Ising model on the centred square lattice, with J₁, J₂, J₃ and J₃′

The infinite centred square lattice consists of the integer points (x, y), of type A where x + y is even and B where it is odd, with metric R² = x² + y². Each site has a spin σ = ±1, and H = Σ J σᵢσⱼ, counting each pair once, with couplings labelled by symmetry class.

class | R² | example | pairs per site
1 | 1 | (0,0) to (1,0), A–B | 2
2 | 2 | (0,0) to (1,1), A–A | 1
3 | 4 | (0,0) to (2,0), A–A | 1
3′ | 4 | (−1,0) to (1,0), B–B | 1

Bound the ground-state energy per site, E₀, for (J₁, J₂, J₃, J₃′) = (5, 3, 3, −5), (−6, 5, 2, 2), (−6, 4, 3, −5), (3, 2, 1, 1) and (5, −1, 3, 3).

With spatial averages C = ⟨σᵢσⱼ⟩, the energy per site is E = 2J₁C₁ + J₂C₂ + J₃C₃ + J₃′C₃′. An inequality that holds in every state of a small cluster can be averaged over all the cluster's symmetry images. That makes it a linear constraint on these moments in any configuration, periodic or not. Below, a, b, c, … are the values on a cluster's sites, in order, and brackets give the classes of their pairs. Each step adds a constraint that the last optimum violates, and minimizes E again. The steps were picked from a wider search, with the final certificate known.

For (5, 3, 3, −5), E = 10C₁ + 3C₂ + 3C₃ − 5C₃′. Term by term, E ≥ −21 at the moments (C₁, C₂, C₃, C₃′) = (−1, −1, −1, 1).
On the straight row a (0,0), b (1,0), c (2,0) [ab, bc in class 1; ac in 3], ⟨(a+b+c)²⟩ = 3 + 4C₁ + 2C₃ ≥ 1, as the sum is odd, so L₁ = 1 + 2C₁ + C₃ ≥ 0. It was −2 at the last optimum; now linear programming gives E ≥ −15 at (−1, −1, 1, 1).
On the right triangle a (0,0), b (1,0), c (1,1) [ab, bc in 1; ac in 2], (a+b+c)² ≥ 1 gives L₂ = 1 + 2C₁ + C₂ ≥ 0. It was −2; now E ≥ −11 at (0, −1, −1, 1).
On (0,0), (2,0), (1,1) [ac, bc in 2; ab in 3], (a+b+c)² ≥ 1 gives L₃ = 1 + 2C₂ + C₃ ≥ 0. It was −2; now E ≥ −31/3 at (−1/3, −1/3, −1/3, 1).
On the centred square a (1,−1), b (0,0), c (1,0), d (2,0), e (1,1) [ac, bc, cd, ce in 1; ab, ad, be, de in 2; ae, bd in 3], ⟨(a+b+c+d+e)²⟩ = 5 + 8C₁ + 8C₂ + 4C₃ ≥ 1, so L₄ = 1 + 2C₁ + 2C₂ + C₃ ≥ 0. It was −2/3; now E ≥ −10 at (−1/2, 0, 0, 1).
The certificate is E + 10 = (5/2)L₁ + 2L₂ + (1/2)L₄ + 5(1 − C₃′), in which no term is negative. From above, a search of periodic cells suggests σ = +1 only at (0,0), (1,1), (1,3), with periods (2,2), (2,−2) (8-site 2×2 cell). Per cell 12 of 16, 4 of 8, 4 of 8 and 0 of 8 pairs are antiparallel, which matches the optimum, so E₀ = −10.
Relative to the ordering energy (a uniformly random configuration’s energy minus this one’s), 10, the gap went 110%, 50%, 10%, 3.3%, 0, and dropping one constraint reopens it to 50% (L₁), 20% (L₂) or 3.3% (L₄). For general couplings the multipliers are (J₁ − J₂ + J₃)/2 on L₁, J₁ − J₃ on L₂, (J₂ + J₃ − J₁)/2 on L₄ and −J₃′ on (1 − C₃′). Varying J₂ alone, the proof holds for 2 ≤ J₂ ≤ 8. Below 2 the structure is beaten by σ = +1 on type A and σ = −1 on type B, with moments (−1, 1, 1, 1).

For (−6, 5, 2, 2), E = −12C₁ + 5C₂ + 2C₃ + 2C₃′. With L₁ to L₄, E ≥ −17 at (1, −1, 1, −1).
On the sites of L₂, (a−b+c)² ≥ 1 gives L₅ = 1 − 2C₁ + C₂ ≥ 0. It was −2; now E ≥ −11 at (1, 1, −1, −1).
On (−1,0), (0,0), (1,0) [ab, bc in 1; ac in 3′], (a−b+c)² ≥ 1 gives L₆ = 1 − 2C₁ + C₃′ ≥ 0. It was −2; now E ≥ −8 at (1/2, 0, −1, 0).
On the sites of L₁, (a−b+c)² ≥ 1 gives L₇ = 1 − 2C₁ + C₃ ≥ 0. It was −1; now E ≥ −7 at (1/3, −1/3, −1/3, −1/3).
On the sites of L₄, ⟨(a+b−c+d+e)²⟩ = 5 − 8C₁ + 8C₂ + 4C₃ ≥ 1, so L₈ = 1 − 2C₁ + 2C₂ + C₃ ≥ 0. It was −2/3; now E ≥ −6 at (1/2, 0, 0, 0).
The certificate is E + 6 = 2L₅ + 2L₆ + (1/2)L₇ + (3/2)L₈. Take σ = −1 only where y ≡ 0, 1 mod 4 (8-site cell). Per cell 4 of 16, 4 of 8, 4 of 8 and 4 of 8 pairs are antiparallel, which matches the optimum, so E₀ = −6.
Relative to the ordering energy, 6, the gap went 183%, 83%, 33%, 17%, 0, and dropping one constraint reopens it to 33% (L₅), 33% (L₆), 17% (L₇) or 17% (L₈). As C₃ = −L₅ + (1/2)L₇ + (1/2)L₈, any configuration within ε of E₀ has −(1/2)ε ≤ C₃ ≤ ε.

For (−6, 4, 3, −5), E = −12C₁ + 4C₂ + 3C₃ − 5C₃′. With L₁ to L₈, E ≥ −11 at (1/2, 0, 0, 1).
The certificate is E + 11 = 3L₅ + (5/2)L₇ + (1/2)L₈ + 5(1 − C₃′). Take σ = +1 only at (0,0), with periods (2,2), (2,−2) (8-site 2×2 cell). Per cell 4 of 16, 4 of 8, 4 of 8 and 0 of 8 pairs are antiparallel, which matches the optimum, so E₀ = −11.
Relative to the ordering energy, 11, dropping one constraint reopens the gap to 27% (L₅), 45% (L₇) or 3.0% (L₈). The simpler choice of σ = +1 everywhere has moments (1, 1, 1, 1), so the certificate's nonzero term is L₈ = 2, and it lies (1/2)·2 = 1 above the lower bound.

For (3, 2, 1, 1), E = 6C₁ + 2C₂ + C₃ + C₃′. With L₁ to L₈, E ≥ −4 at (−1, 1, 1, −1).
On the sites of L₆, (a+b+c)² ≥ 1 gives L₉ = 1 + 2C₁ + C₃′ ≥ 0. It was −2; now E ≥ −3 at (−1/2, 0, 0, 0).
The certificate is E + 3 = (1/2)L₁ + L₂ + (1/2)L₄ + L₉. Take σ = −1 only where 2x + y ≡ 0, 1 mod 4 (8-site cell). Per cell 12 of 16, 4 of 8, 4 of 8 and 4 of 8 pairs are antiparallel, which matches the optimum, so E₀ = −3.
Relative to the ordering energy, 3, the gap went 33%, 0, and dropping one constraint reopens it to 33% (L₁), 33% (L₂), 11% (L₄) or 33% (L₉). For general couplings the multipliers are (J₁ − J₂ + J₃ − J₃′)/2 on L₁, J₁ − J₃ − J₃′ on L₂, (J₂ + J₃ + J₃′ − J₁)/2 on L₄ and J₃′ on L₉. Varying J₃ alone, the proof holds for 0 ≤ J₃ ≤ 2. Below 0 the structure is beaten by σ = +1 on type A and σ = −1 on type B, with moments (−1, 1, 1, 1). Above 2 it is beaten by σ = −1 only where x − y ≡ 0, 3 mod 4 (4-site cell), with moments (0, 0, −1, −1).

For (5, −1, 3, 3), E = 10C₁ − C₂ + 3C₃ + 3C₃′. With L₁ to L₉, E ≥ −7 at (0, 1, −1, −1).
On the sites of L₃, (a+b−c)² ≥ 1 gives L₁₀ = 1 − 2C₂ + C₃ ≥ 0. It was −2; now E ≥ −6 at (0, 0, −1, −1).
The certificate is E + 6 = (5/2)L₁ + (5/2)L₉ + (1/2)L₁₀ + (1/2)(1 + C₃′). Take σ = −1 only where x − y ≡ 0, 3 mod 4 (4-site cell). Per cell 4 of 8, 2 of 4, 4 of 4 and 4 of 4 pairs are antiparallel, which matches the optimum, so E₀ = −6.
Relative to the ordering energy, 6, the gap went 17%, 0, and dropping one constraint reopens it to 17% (L₁), 83% (L₉) or 17% (L₁₀). The simpler choice of σ = +1 on type A and σ = −1 on type B has moments (−1, 1, 1, 1), so the certificate's nonzero term is 1 + C₃′ = 2, and it lies (1/2)·2 = 1 above the lower bound.

The searches whose results were kept took 0.4 s.